Half molecule, half atom: a lower bound for (t, p, μ⁻)

With rounded mass ratios and Coulomb forces alone, (t, p, μ⁻) has masses 27, 9 and 1 and charges 1, 1 and −1. In the 3D continuum (ħ = 1),
H = p₁²/54 + p₂²/18 + p₃²/2 + 1/r₁₂ − 1/r₁₃ − 1/r₂₃.
E is the bottom of the spectrum at zero total momentum.

Final and intermediate bounds are rounded outwards (lower ones down, upper ones up), with their coefficients and those of P rounded in the safe direction. Gaps come from the printed bounds.

1. The split. H is the sum of a molecule with 1 and 2 fixed and an atom with 3 fixed, so E is at least the sum of their lowest energies:
H′ = p₃²/2 + 0.94(1.05/r₁₂ − 1/r₁₃ − 1/r₂₃),
H″ = p₁²/54 + p₂²/18 + 0.013/r₁₂ − 0.06/r₁₃ − 0.06/r₂₃.
By scaling, H′ is at least 0.94² times the least value of ε + 1.05/R, where ε is the lowest level of h = −∇²/2 − 1/r₁ − 1/r₂ with centres R apart.

2. The molecule at a few distances. Put ξ = (r₁ + r₂)/R, η = (r₂ − r₁)/R, x = η² and ψ = (ξ + c)^σ·e^(−pξ)P(x), with σ = 2R/(2p) − 1. Then hψ/ψ + 2p²/R² = (GP/P − f)/(2r₁r₂), where y = 1/(ξ + c),
f = σ[2pc + σ + 1 − 2(p(c² − 1) + cσ)y + (σ − 1)(c² − 1)y²] and GP = (1 − x)(p²P − 2P′ − 4xP″) + 4xP′.
By Barta's inequality, P > 0 and GP ≥ P·max f prove that h is at least −2p²/R². P comes from the power series, and a polynomial is nonnegative on [0, 1] if its coefficients' running sums are.
R = 1.2, p = 0.997: σ = 2.4/1.994 − 1 ≈ 0.20361, and c = 0.92 gives f ≤ 0.6186 − 0.0139y + 0.0250y² ≤ 0.6186 for 0 < y ≤ 1/1.92. P = 1 + 0.187x has GP − 0.6186P = 0.001409 + 0.198192483x − 0.185879683x² ≥ 0. So R²ε ≥ −1.988018.
R = 2.2, p = 1.61: σ = 4.4/3.22 − 1 ≈ 0.36646, and c = 0.9 gives f ≤ 1.563 − 0.017y + 0.045y² ≤ 1.567 for 0 < y ≤ 1/1.9. P = 1 + 0.51x + 0.08x² has GP − 1.567P = 0.0051 + 0.030701x + 0.360037x² − 0.207368x³ ≥ 0. So R²ε ≥ −5.1842.
R = 4.3, p = 2.68: σ = 8.6/5.36 − 1 ≈ 0.60448, and c = 0.9 gives f ≤ 3.886 − 0.042y + 0.046y² ≤ 3.886 for 0 < y ≤ 1/1.9. P = 1 + 1.64x + 0.67x² + 0.12x³ has GP − 3.886P = 0.0164 + 0.023696x + 0.229452x² + 0.62336x³ − 0.861888x⁴ ≥ 0. So R²ε ≥ −14.3648.
R = 8.1, p = 4.57: σ = 16.2/9.14 − 1 ≈ 0.77243, and c = 0.9 gives f ≤ 7.724 + 0.268y + 0.034y² ≤ 7.875 for 0 < y ≤ 1/1.9. P = 1 + 6.5x + 8.55x² + 4.88x³ + 1.6x⁴ has GP − 7.875P = 0.0099 + 0.07945x + 0.082795x² + 0.282417x³ + 34.097528x⁴ − 33.41584x⁵ ≥ 0. So R²ε ≥ −41.7698.

3. Between them. R²ε is concave, since in units of R the operator R²h is linear in R. So it lies above its chords, and for U = ε + 1.05/R:
R ≤ 0.75: the united atom gives R²ε ≥ −2R², and U ≥ −0.6.
0.75 to 1.2: R²ε ≥ 0.313 − 1.918R, so U ≥ 0.313/R² − 0.868/R ≥ −0.601, with the minimum at R = 0.75.
1.2 to 2.2: R²ε ≥ 1.848 − 3.197R, so U ≥ 1.848/R² − 2.147/R ≥ −0.624, with the minimum at R ≈ 1.72.
2.2 to 4.3: R²ε ≥ 4.434 − 4.372R, so U ≥ 4.434/R² − 3.322/R ≥ −0.623, with the minimum at R ≈ 2.67.
4.3 to 8.1: R²ε ≥ 16.646 − 7.212R, so U ≥ 16.646/R² − 6.162/R ≥ −0.571, with the minimum at R ≈ 5.40.
R ≥ 8.1: ε rises with R (Lieb and Simon), so U ≥ −41.7698/8.1² ≥ −0.637.
So H′ ≥ −0.94²·0.637 ≥ −0.5629.

4. The atom. Without 0.013/r₁₂ the ground state is exp(−1.62r₁₃ − 0.54r₂₃), at −0.0486 − 0.0162 = −0.0648, and the next level is 0.01215 higher. The bare ground state has ⟨r₁₂⟩ = 3/3.24 + 3/1.08 − (3·1.62² + 7·1.62·0.54 + 3·0.54²)/(2·2.16³) ≤ 2.966, so by Cauchy–Schwarz 0.013/r₁₂ is at least 0.013/2.966 times its projector. That lifts this one state and leaves the next level where it is.
H″ ≥ −0.0648 + min(0.013/2.966, 0.01215) ≥ −0.0605. Together, E ≥ −0.5629 − 0.0605 = −0.6234.

5. Bazley's bound on the whole of H. With p₃² dropped, the bare state exp(−27r₁₃ − 9r₂₃) has ⟨r₁₂⟩ ≤ 0.1780, and the same projection gives E ≥ −18 + min(1/0.1780, 27/8) = −14.625.

6. A trial state. Any state's mean energy bounds E from above. Put r₁₂ = x + y, r₁₃ = x + z, r₂₃ = y + z, with volume r₁₂r₁₃r₂₃ dx dy dz. For the weight exp(−αx − βy − γz), let Π = αβγ. In units of 1/Π³, the overlap (the integral of 1) is 2(α + β + γ)(αβ + αγ + βγ) − 4Π, and the integral of 1/r₁₂ is 2α²β² + (α + β + γ)Π. By parts, ψ = e^(−F) has ⟨p²⟩ = ⟨∇²F⟩/2. Take ψ = exp(−r₁₂/2 − 11r₁₃/2).
ψ² has (α, β, γ) = (12, 1, 11), Π = 132 and overlap 2·24·155 − 4·132 = 6912. 1/r₁₂ gives 2·12² + 3168 = 3456, 1/r₁₃ gives 2·132² + 3168 = 38016 and 1/r₂₃ gives 2·11² + 3168 = 3410.
Then p₁² gives (1/2)·3456 + (11/2)·38016 = 210816, p₂² gives (1/2)·3456 = 1728 and p₃² gives (11/2)·38016 = 209088. The kinetic energy is (1/54)·210816 + (1/18)·1728 + (1/2)·209088 = 108544 and the net attraction is −3456 + 38016 + 3410 = 37970.
Multiplying the exponents by λ gives ⟨H⟩ ≤ 15.704λ² − 5.4933λ. At λ ≈ 0.1749, E ≤ −5.4933²/(4·15.704) ≤ −0.4803. That fails to prove binding: an atom with the other particle far away does better, E ≤ −27/56 ≤ −0.4821.

Result: −0.6234 ≤ E ≤ −0.4821. Relative to the separate atom's binding, 0.4821, the gaps are 29.3% (molecule plus atom) and 2934% (Bazley).